A sum of squares for the cluster model in a field on an infinite sawtooth chain

Each site has a spin ½ with Pauli matrices X, Y, Z, and a string is a product of these. H is the sum of h over all shifts of the site numbers by multiples of 2. Enclose the ground-state energy per cell, e₀, for
  (a) h = −2Z₁Z₂X₃Z₄Z₅ − 2Z₁X₂Z₃ − 3X₁ − 3X₂
  (b) h = −Z₁Z₂X₃Z₄Z₅ − Z₁X₂Z₃ − 3Y₁ − 3Y₂
  (c) h = −2Z₁Z₂X₃Z₄Z₅ − Z₁X₂Z₃ − 3Y₁ − 3Y₂

Bounds are rounded outwards (lower ones down, upper ones up). Unless stated otherwise, percentages come from the rounded numbers as printed.

(a) Giving each term its own lowest eigenvalue, e₀ ≥ −10. The aim is to write the energy as a constant plus squares A†A, whose means cannot be negative. H is unchanged by shifts. Average the ground state over them, and write ≃ between operators that then have equal means. In A†A, two strings with real coefficients leave a cross term only if they commute, and a relative factor i reverses that. Take
  A₁ = 10 − 6Z₁Z₂X₃Z₄Z₅ − 9X₂ + 3iY₁Z₂X₃Z₄Z₅
    A₁†A₁ = 226 − 120Z₁Z₂X₃Z₄Z₅ − 180X₂ − 36X₁ − 54Y₁Y₂X₃Z₄Z₅
  A₂ = 2 − 3X₃ − iZ₁X₂Y₃ − iY₃X₄Z₅ − iZ₃Y₄X₅Z₆Z₇
    A₂†A₂ = 16 − 12X₃ − 6Z₁X₂Z₃ − 6Z₃X₄Z₅ + 6Y₃Y₄X₅Z₆Z₇ + 2Z₁X₂X₄Z₅ ≃ 16 − 12X₁ − 12Z₁X₂Z₃ + 6Y₁Y₂X₃Z₄Z₅ + 2Z₁X₂X₄Z₅
  A₃ = 3 − Z₃X₄Z₅ − 2X₅ − Z₁X₂X₄Z₅
    A₃² = 15 − 6Z₃X₄Z₅ − 12X₅ − 6Z₁X₂X₄Z₅ + 2Z₁X₂Z₃ ≃ 15 − 4Z₁X₂Z₃ − 12X₁ − 6Z₁X₂X₄Z₅
Let W = A₁†A₁ + 9A₂†A₂ + 3A₃², and compare it with the energy term by term:
operator | coefficient in W | in 60h
Z₁Z₂X₃Z₄Z₅ | −120 | −120
Z₁X₂Z₃ | 9·(−12) + 3·(−4) = −120 | −120
X₁ | −36 + 9·(−12) + 3·(−12) = −180 | −180
X₂ | −180 | −180
Y₁Y₂X₃Z₄Z₅ | −54 + 9·6 = 0 | 0
Z₁X₂X₄Z₅ | 9·2 + 3·(−6) = 0 | 0
1 | 226 + 9·16 + 3·15 = 415 | 0
So 60h ≃ W − 415. As ⟨W⟩ ≥ 0, e₀ ≥ −83/12 ≥ −6.9167.

For an upper bound, start from the state with X₁ = X₂ = X₃ = X₄ = 1, repeated every four sites. With c = cos θ and s = sin θ, U = exp(iθG/2) has U†PU = cP + i·sPG if P anticommutes with G. Apply U, with all its repeats, in turn for
  G = Z₃X₄Y₅, c₁ = 24/25, s₁ = 7/25
  G = Y₁X₂Z₃, c₂ = 24/25, s₂ = 7/25
  G = Z₁Z₂X₃Y₄Z₅, c₃ = 40/41, s₃ = 9/41
Only products of the fixed strings have nonzero means in the starting state, so ⟨Z₁Z₂X₃Z₄Z₅⟩ = s₃ = 9/41, ⟨Z₁X₂Z₃⟩ = c₁s₂ = 168/625, ⟨X₁⟩ = c₁c₂c₃² = 36864/42025, ⟨X₂⟩ = ⟨X₄⟩ = c₃ = 40/41, ⟨Z₃Z₄X₅Z₆Z₇⟩ = 0, ⟨Z₃X₄Z₅⟩ = s₁c₂ = 168/625, ⟨X₃⟩ = c₁c₂ = 576/625. The terms of h and of its shift by 2 give e₀ ≤ [−2·(9/41) − 2·(168/625) − 3·(36864/42025) − 3·(40/41) − 2·(168/625) − 3·(576/625) − 3·(40/41)]/2 ≤ −6.3821.

Hence −6.9167 ≤ e₀ ≤ −6.3821, a gap of 8.4% of the trial energy's depth below the spectrum's mean (at 0). A ring of 12 sites gives −6.542 (uncertified). Of the unrounded lower bound's slack in that ring, in shares rounded to add up, the squares in turn hold 35%, 39%, 26%.

(b) Term by term, e₀ ≥ −8. Average as before. Take
  A₁ = 6 − Z₁Z₂X₃Z₄Z₅ − Z₁X₂Z₃ − 3Y₁ − 3Y₂
    A₁² = 56 − 12Z₁Z₂X₃Z₄Z₅ − 12Z₁X₂Z₃ − 36Y₁ − 36Y₂ + 2Y₂Y₃Z₄Z₅ + 18Y₁Y₂
  A₂ = Z₁X₂X₃ + 6Z₁Z₂X₃X₄Z₅ + 6Z₁Z₂Z₃Z₄Z₅
    A₂² = 73 − 12Y₂Y₃Z₄Z₅ − 72Y₃Y₄ ≃ 73 − 12Y₂Y₃Z₄Z₅ − 72Y₁Y₂
Let W = 6A₁² + A₂²:
operator | in W | in 72h
Z₁Z₂X₃Z₄Z₅ | 6·(−12) = −72 | −72
Z₁X₂Z₃ | 6·(−12) = −72 | −72
Y₁ | 6·(−36) = −216 | −216
Y₂ | 6·(−36) = −216 | −216
Y₂Y₃Z₄Z₅ | 6·2 − 12 = 0 | 0
Y₁Y₂ | 6·18 − 72 = 36 | 0
1 | 6·56 + 73 = 409 | 0
So 72h ≃ W − 409 − 36Y₁Y₂. As ⟨W⟩ ≥ 0 and no string's mean exceeds 1 in size, e₀ ≥ (−409 − 36)/72 = −445/72 ≥ −6.1806.

For an upper bound, take the state with Y₁ = Y₂ = 1, repeated every two sites. Only products of the fixed strings have nonzero means, so ⟨Z₁Z₂X₃Z₄Z₅⟩ = ⟨Z₁X₂Z₃⟩ = 0. This gives ⟨h⟩ = −3 − 3 = −6.

Hence −6.1806 ≤ e₀ ≤ −6, a gap of 3.0% of the trial energy's depth below the spectrum's mean (at 0). A ring of 12 sites gives −6.090. The squares hold 73%, 22%, and the leftover terms 5%.

(c) Term by term, e₀ ≥ −9. Average as before. Take
  A₁ = 6 − 2Z₁Z₂X₃Z₄Z₅ − Z₁X₂Z₃ − 3Y₁ − 3Y₂
    A₁² = 59 − 24Z₁Z₂X₃Z₄Z₅ − 12Z₁X₂Z₃ − 36Y₁ − 36Y₂ + 4Y₂Y₃Z₄Z₅ + 18Y₁Y₂
  A₂ = Z₁X₂X₃ + 4Z₁Z₂X₃X₄Z₅ + 4Z₁Z₂Z₃Z₄Z₅
    A₂² = 33 − 8Y₂Y₃Z₄Z₅ − 32Y₃Y₄ ≃ 33 − 8Y₂Y₃Z₄Z₅ − 32Y₁Y₂
Let W = 2A₁² + A₂²:
operator | in W | in 24h
Z₁Z₂X₃Z₄Z₅ | 2·(−24) = −48 | −48
Z₁X₂Z₃ | 2·(−12) = −24 | −24
Y₁ | 2·(−36) = −72 | −72
Y₂ | 2·(−36) = −72 | −72
Y₂Y₃Z₄Z₅ | 2·4 − 8 = 0 | 0
Y₁Y₂ | 2·18 − 32 = 4 | 0
1 | 2·59 + 33 = 151 | 0
So 24h ≃ W − 151 − 4Y₁Y₂. Thus e₀ ≥ (−151 − 4)/24 = −155/24 ≥ −6.4584.

For an upper bound, start from the state with Y₁ = Y₂ = 1, repeated every two sites. Apply U, with all its repeats, for
  G = Z₁Z₂Z₃Z₄Z₅, c₁ = 40/41, s₁ = 9/41
Then ⟨Z₁Z₂X₃Z₄Z₅⟩ = c₁²s₁ = 14400/68921, ⟨Z₁X₂Z₃⟩ = 0, ⟨Y₁⟩ = c₁³ = 64000/68921, ⟨Y₂⟩ = c₁² = 1600/1681. This gives ⟨h⟩ = −2·(14400/68921) − 3·(64000/68921) − 3·(1600/1681) ≤ −6.0591.

Hence −6.4584 ≤ e₀ ≤ −6.0591, a gap of 6.6% of the trial energy's depth below the spectrum's mean (at 0). A ring of 12 sites gives −6.196. The squares hold 79%, 20%, and the leftover terms 1%.